Cutting a 13-site piece of the square lattice into fragments: lower bounds in the Hubbard model

The sites, with one orbital each, lie on a square grid:

 1   2
 3   4   5   6   7
     8   9  10  11
        12  13

The 17 nearest-neighbour bonds are 1–2, 3–4–5–6–7, 8–9–10–11, 12–13, 1–3, 2–4, 4–8, 5–9, 6–10, 7–11, 9–12 and 10–13. The Hamiltonian is H = −t Σ hᵢⱼ + U Σ nᵢ↑nᵢ↓, where hᵢⱼ = Σσ (c†ᵢσ cⱼσ + h.c.) hops along a bond. Here t = 1 and U = 2, so energies are in units of t.

We bound E₀, the lowest energy of this finite lattice model with 11 electrons, using interacting pieces of at most six sites.

Bounds are rounded outwards (lower ones down, upper ones up, after a tiny safety margin that can shift even round values), unless marked “about”. Gaps and percentages come from the printed numbers.

From above, the best determinant found gives −11.942 and a matrix-product state of bond dimension 200 gives E₀ ≤ −12.639, with a hopping energy of −15.6. For a lower bound, put xᵢ = nᵢ − 1 and qᵢ = xᵢ²/2. Since Σxᵢ = −2, the on-site terms equal 2Σqᵢ − 2, and any multiple μ(Σxᵢ + 2) can be subtracted. If H is cut into pieces, E₀ is at least the sum of their lowest eigenvalues, each taken over all electron numbers N and spins S (Anderson's bound).

Start with the bonds. Each term is shared equally among those of the 17 pieces that contain it. Here μ = −2.4, which leaves a constant of 2.8. Like pieces share a row.

piece | how many | N, S | energy ≥
−h₁₂ + q₁ + q₂ + 1.2(x₁ + x₂) | 4 | 1, 1/2 | −1.701
−h₂₄ + q₂ + 0.5q₄ + 1.2x₂ + 0.6x₄ | 7 | 2, 0 | −1.721
−h₄₅ + 0.5q₄ + (2/3)q₅ + 0.6x₄ + 0.8x₅ | 3 | 2, 0 | −1.737
−h₅₆ + (2/3)(q₅ + q₆) + 0.8(x₅ + x₆) | 1 | 2, 0 | −1.695
−h₆₇ + (2/3)q₆ + q₇ + 0.8x₆ + 1.2x₇ | 1 | 2, 0 | −1.653
−h₉,₁₀ + 0.5(q₉ + q₁₀) + 0.6(x₉ + x₁₀) | 1 | 2, 0 | −1.766

So E₀ ≥ 2.8 − 4×1.701 − 7×1.721 − 3×1.737 − 1.695 − 1.653 − 1.766 = −26.376. The pieces' ground states disagree: ⟨q₇⟩ is 0.206 in {6, 7} but 0.250 in {7, 11} (the symmetry-averaged trial state has 0.208). Moving a little of a term to the piece where it contributes the higher energy raises the sum.

The next table tunes the shares, then adds a free-electron piece that spans the whole graph (its minimum is −Σ|one-electron levels|), and then lets overlapping pieces trade terms Sᵢ·Sⱼ, xᵢxⱼ and longer hops that cancel in the sum. Each entry has its own tuned μ.

pieces | how many | sites in each | equal | tuned | free piece | trades | gap/hopping energy | seconds
bonds | 17 | 2 | −26.27 | −25.77 | −15.52 | −15.52 | 18% | 1.3
stars (a site and its neighbours) | 13 | 3–5 | −17.57 | −16.00 | −14.69 | −14.48 | 12% | 5.3
connected triples | 32 | 3 | −20.60 | −19.83 | −15.04 | −14.87 | 14% | 7.2
squares | 5 | 4 | −15.29 | −14.52 | −13.99 | −13.93 | 8.3% | 1.7
connected sets of four | 57 | 4 | −19.93 | −14.22 | −13.91 | −13.80 | 7.4% | 84
fused squares (joined in pairs where they share a bond) | 4 | 4–6 | −15.48 | −13.88 | −13.67 | −13.50 | 5.5% | 11

For the fused squares, the three steps remove 56%, 7% and 6% of the equal shares' gap. Without the free piece, the tuned bonds and connected triples do worse than simply dropping U, which gives about −16.38.

Here is a whole certificate on the fused squares, with the shares from the column “free piece” rounded. Here μ = −0.63, which leaves a constant of −0.74. A piece's slack is its mean in the trial state less its bound.

piece | copies | N, S | energy ≥ | slack
−0.84(h₁₂ + h₁₃) − 0.67(h₂₄ + h₃₄) + 2(q₁ + q₂ + q₃) + 0.99q₄ + 0.65x₁ + 0.63(x₂ + x₃) + 0.25x₄ | 1 | 2, 0 | −2.051 | 0.153
−0.5(h₄₅ + h₅₉) − 0.56(h₄₈ + h₈₉) − 0.3h₅₆ − 0.02h₆,₁₀ − 0.04h₉,₁₀ + 1.01q₄ + 1.49q₅ + 0.17q₆ + 2q₈ + 0.94q₉ + 0.06q₁₀ + 0.24(x₄ + x₅) + 0.17x₆ + 0.5x₈ + 0.28x₉ + 0.02x₁₀ | 1 | 5, 1/2 | −1.632 | 0.275
−0.39h₅₆ − 0.05(h₅₉ + h₉,₁₀) − 0.79h₆₇ − 0.66h₆,₁₀ − 0.84h₇,₁₁ − 0.7h₁₀,₁₁ + 0.41q₅ + 1.76q₆ + 2(q₇ + q₁₁) + 0.1q₉ + 1.05q₁₀ + 0.23(x₅ + x₁₀) + 0.31x₆ + 0.63x₇ + 0.02x₉ + 0.51x₁₁ | 1 | 5, 1/2 | −2.366 | 0.188
−0.03h₅₆ − 0.05h₅₉ − 0.04h₆,₁₀ − 0.51h₉,₁₀ − 0.64h₉,₁₂ − 0.67h₁₀,₁₃ − 0.8h₁₂,₁₃ + 0.1q₅ + 0.07q₆ + 0.96q₉ + 0.89q₁₀ + 2(q₁₂ + q₁₃) + 0.04x₅ + 0.03x₆ + 0.25x₉ + 0.27x₁₀ + 0.6x₁₂ + 0.61x₁₃ | 1 | 4, 0 | −1.864 | 0.172
−0.16(h₁₂ + h₁₃ + h₇,₁₁) − 0.33(h₂₄ + h₃₄ + h₁₀,₁₃) − 0.5h₄₅ − 0.44(h₄₈ + h₈₉) − 0.28(h₅₆ + h₆,₁₀) − 0.4(h₅₉ + h₉,₁₀) − 0.21h₆₇ − 0.36h₉,₁₂ − 0.3h₁₀,₁₁ − 0.2h₁₂,₁₃ − 0.02x₁ + 0.14x₄ + 0.12(x₅ + x₆ + x₁₁) + 0.13x₈ + 0.08x₉ + 0.11x₁₀ + 0.03x₁₂ + 0.02x₁₃ | 1 | free | −5.034 | 0.260

So E₀ ≥ −0.74 − 2.051 − 1.632 − 2.366 − 1.864 − 5.034 = −13.687. The slacks add up to 1.048, which is this certificate's gap, and 26% of that lies in the piece on {4, 5, 6, 8, 9, 10}. The best entry in the table of all the cuts gives −13.50 ≤ E₀ ≤ −12.639.